Gap of an XYZ ferromagnet at its factorizing field on the checkerboard lattice

Spins ½ sit on the checkerboard lattice (each site has 4 axial bonds and 2 diagonal bonds). H sums a term h over the bonds: P + 3Q, where P projects on 3|↑↑⟩ − 4|↓↓⟩ and Q on the singlet. Bound the least nonzero level Δ in the limit of large tori.

All bounds are rounded outwards (lower ones down, upper ones up). The percentage width comes from the printed bounds.

In Pauli matrices, h = 1 − (99/100)XX′ − (51/100)YY′ − (1/2)ZZ′ − (7/100)(Z + Z′). The two uniform products of |↑⟩ ± (√3/2)|↓⟩ have zero energy, and overlap by 1/7 per site.

Upper bounds. Call one ground state's spin 0 and the orthogonal spin 1. Then h gives 01 the energy 99/50 and 11 the energy 1/25, with amplitude −51/50 for 01 ↔ 10 and −2√3/25 for 01 ↔ 11. Waves of a few flips become orthogonal to both ground states on large tori. One flip spread evenly over all sites costs 6 × 24/25 = 144/25. The normalized uniform waves of one flip, two on axial bonds and two on diagonal bonds have the matrix [[144/25,−4√6/25,−4√3/25], [−4√6/25,89/5,−51√2/25], [−4√3/25,−51√2/25,496/25]], whose lowest level gives Δ ≤ 5.738. Bloch waves of all configurations within 1, 2 moves of one flip (8, 46 per cell, 0.06 s) give 5.738, 5.734, and 99.7% of the best one's weight is on single flips. Allowing up to 4 moves gains nothing in the first 4 digits.

Lower bounds come from H² ≥ γH. In H², products of disjoint bonds are ≥ 0, and adjacent ones obey {h,h′} ≥ −c(h + h′), with c set by the worse parity sector of three spins:
on ↓↑↑, ↑↓↑, ↑↑↓, ↓↓↓: h + h′ = [[93,−75,0,−24], [−75,150,−75,0], [0,−75,93,−24], [−24,0,−24,64]]/50, {h,h′} = [[2700,−6975,6201,−2568], [−6975,11250,−6975,3600], [6201,−6975,2700,−2568], [−2568,3600,−2568,2048]]/2500, c = 0.7529 ≤ 0.753
Also h ≤ h² ≤ 3h. So each bond is left with γ = 1 − 10 × 0.753 ≈ −6.5, which proves nothing.

Knabe's argument squares the star of bonds at each site, which counts each adjacent pair once and each h² twice. The star of 6 has gap ≥ 1.373. Then each bond is left with γ = 1.373 + 1.373 − 3 ≈ −0.25, which proves nothing.
The triangles of bonds have gap 43/25. Square each instead, correct the count of h², and pay c for the adjacent pairs left over. Then each bond is left with γ = 2 × 1.72 − 3 − 6 × 0.753 ≈ −4.1, which proves nothing.

A semidefinite program instead splits H² − γH, sharing out its nearby products and each P and Q among clusters so that every cluster's operator is ≥ 0:
clusters added | shapes so far | unknown weights | Δ ≥ | seconds
three connected sites | 5 | 14 | 1.77 | 0.04
a site with its neighbours and all their mutual bonds | 6 | 44 | 4.12 | 0.3
loops of 3, 4 and 8 sites | 8 | 58 | 5.41 | 1
all connected sets of 4 | 23 | 198 | 5.41 | 1
all connected sets of 5 | 78 | 1101 | 5.694 | 6
Without the products of disjoint bonds, the last row would give 3.34.

So 5.694 ≤ Δ ≤ 5.734, a width of 0.70% of the upper bound.